Onsager's lower bound for Th⁸²⁺

Th⁸²⁺ (oxygen-like thorium) has 8 electrons and a fixed nucleus, with H = Σᵢ(−½∇ᵢ² − 90/rᵢ) + W (continuum, nonrelativistic, atomic units), where W sums 1/rᵢⱼ over 28 pairs. Bound its lowest energy E by replacing W with a one-electron potential.

Bounds are rounded outwards (lower ones down, upper ones up). Gaps and percentages come from the printed numbers.

The Hartree–Fock determinant 1s² 2s² 2p⁴ ³P gives E ≤ −13673.1. Its repulsion, 494.1, is a spherical Hartree energy of 618.9 less X = 124.8 for exchange and self-interaction. Dropping W leaves hydrogenic shells with 2 and 6 electrons, so E ≥ −90²(2/2 + 6/8) = −14175.0.

Smear each electron into a unit cloud ∝ exp(−|x − xᵢ|²/s²). By Newton's theorem two clouds repel by at most 1/rᵢⱼ, and the 8 clouds minus any screening charge σ have positive Coulomb energy, a square that we drop. If σ is a sum of Gaussians with charges q and radii a,

W ≥ Σᵢu(rᵢ) − D,  u(r) = Σq erf(r/√(a² + s²))/r − 1/(√(2π)s),  D = ΣΣqq′/√(π(a² + a′²)).

The electrons are now independent, so E is at least the sum of the 8 lowest levels of −½∇² − 90/r + u, less D. One Gaussian, with q = 7.7, a = 0.047 and s = 0.024, makes u = 7.7 erf(r/√0.002785)/r − 1/(0.024√(2π)) and D = 7.7²/(0.047√(2π)) ≤ 503.27. Sturm counts bound the levels from below, per electron: 1s² −3908.67, 2s² −920.82, 2p⁴ −909.23, so E ≥ −13295.90 − 503.27 ≥ −13799.2.

Mean radii run from 0.017 to 0.069, so let each electron take, at each r, the allowed s that makes u largest. Each row refits the parameters (the first four rows start from the later ones), and its gap is measured from −13673.1.

Gaussians in σ | total charge | allowed widths | E ≥ | gap | gap/X | seconds
1 | 7.7 | 0.024 | −13799.2 | 126.1 | 1.01 | 0.4
3 | 8 | 0.024 | −13797.1 | 124.0 | 0.994 | 0.3
3 | 8.01 | 0.016, 0.032 | −13780.2 | 107.1 | 0.858 | 0.5
3 | 8.01 | 0.014, 0.024, 0.039 | −13775.8 | 102.7 | 0.823 | 0.3
1 | 7.31 | all | −13781.7 | 108.6 | 0.870 | 0.2
2 | 7.87 | all | −13771.4 | 98.3 | 0.788 | 0.4
3 | 7.98 | all | −13771.2 | 98.1 | 0.786 | 1

Of the first row's gap, more Gaussians alone remove 1.7%, free widths alone 14%, and both 22%.

With the single width 0.024, (q, a) = (1.2, 0.025), (2.97, 0.045), (3.83, 0.065) gives D ≤ 506.16 and, per electron, the lower bounds 1s² −3907.16, 2s² −920.31, 2p⁴ −908.98, so E ≥ −13290.86 − 506.16 ≥ −13797.1.

The last row's (q, a) = (1.48, 0.016), (2.87, 0.04), (3.63, 0.074) gives D ≤ 538.88 (the unrounded sum of self-energies near 54.6, 82.2, 71.0 and cross terms near 111, 80.1, 140). At a few radii, with one term for each Gaussian and the smeared electron's self-energy last, adding the terms as rounded:

r | best s | u(r) | screened charge 90 − ru
0.01 | 0.012 | 77 + 76 + 54 − 33 = 174 | 88.3
0.02 | 0.015 | 59 + 71 + 53 − 27 = 156 | 86.9
0.05 | 0.027 | 28.9 + 49.2 + 45.8 − 14.8 = 109.1 | 84.5
0.1 | 0.051 | 14.7 + 27.9 + 32.1 − 7.8 = 66.9 | 83.3
0.2 | 0.11 | 7.3 + 14.1 + 17.6 − 3.6 = 35.4 | 82.9

Its lowest levels, beside those of the bare nucleus:

subshell | electrons | −90²/2n² | level ≥ | running sum
1s | 2 | −4050 | −3887.97 | −7775.94
2s | 2 | −1013 | −916.82 | −9609.58
2p | 4 | −1013 | −905.67 | −13232.26

So E ≥ −13232.26 − 538.88 ≥ −13771.2, and the gap of 98.1 is 0.72% of the upper bound's size and 20% of the repulsion. Deleting each Gaussian in turn, without refitting, costs 44, 79 and 70.

Evaluating each step in the determinant splits the gap (uncertified):

source | first row | last row
smearing | 70.36 | 48.38
square: clouds about their spherical mean | 53.06 | 49.27
square: that mean minus σ | 2.19 | 0.01
the rest: orbital relaxation, mesh and rounding | 0.49 | 0.44

The hole energy, u minus the potential of σ, stands in for exchange. Per electron:

orbital | ⟨r⟩ | s there | exchange | hole energy | ratio
1s | 0.017 | 0.014 | −30.3 | −44.9 | 1.5
2s | 0.069 | 0.036 | −10.1 | −18.6 | 1.8
2p | 0.058 | 0.031 | −11.0 | −21.4 | 1.9

Summed over the determinant's electrons, hole energies overshoot exchange by 29 and 59 in shells n = 1 and 2. The gap is 11% of the 2p orbital's binding energy, 900.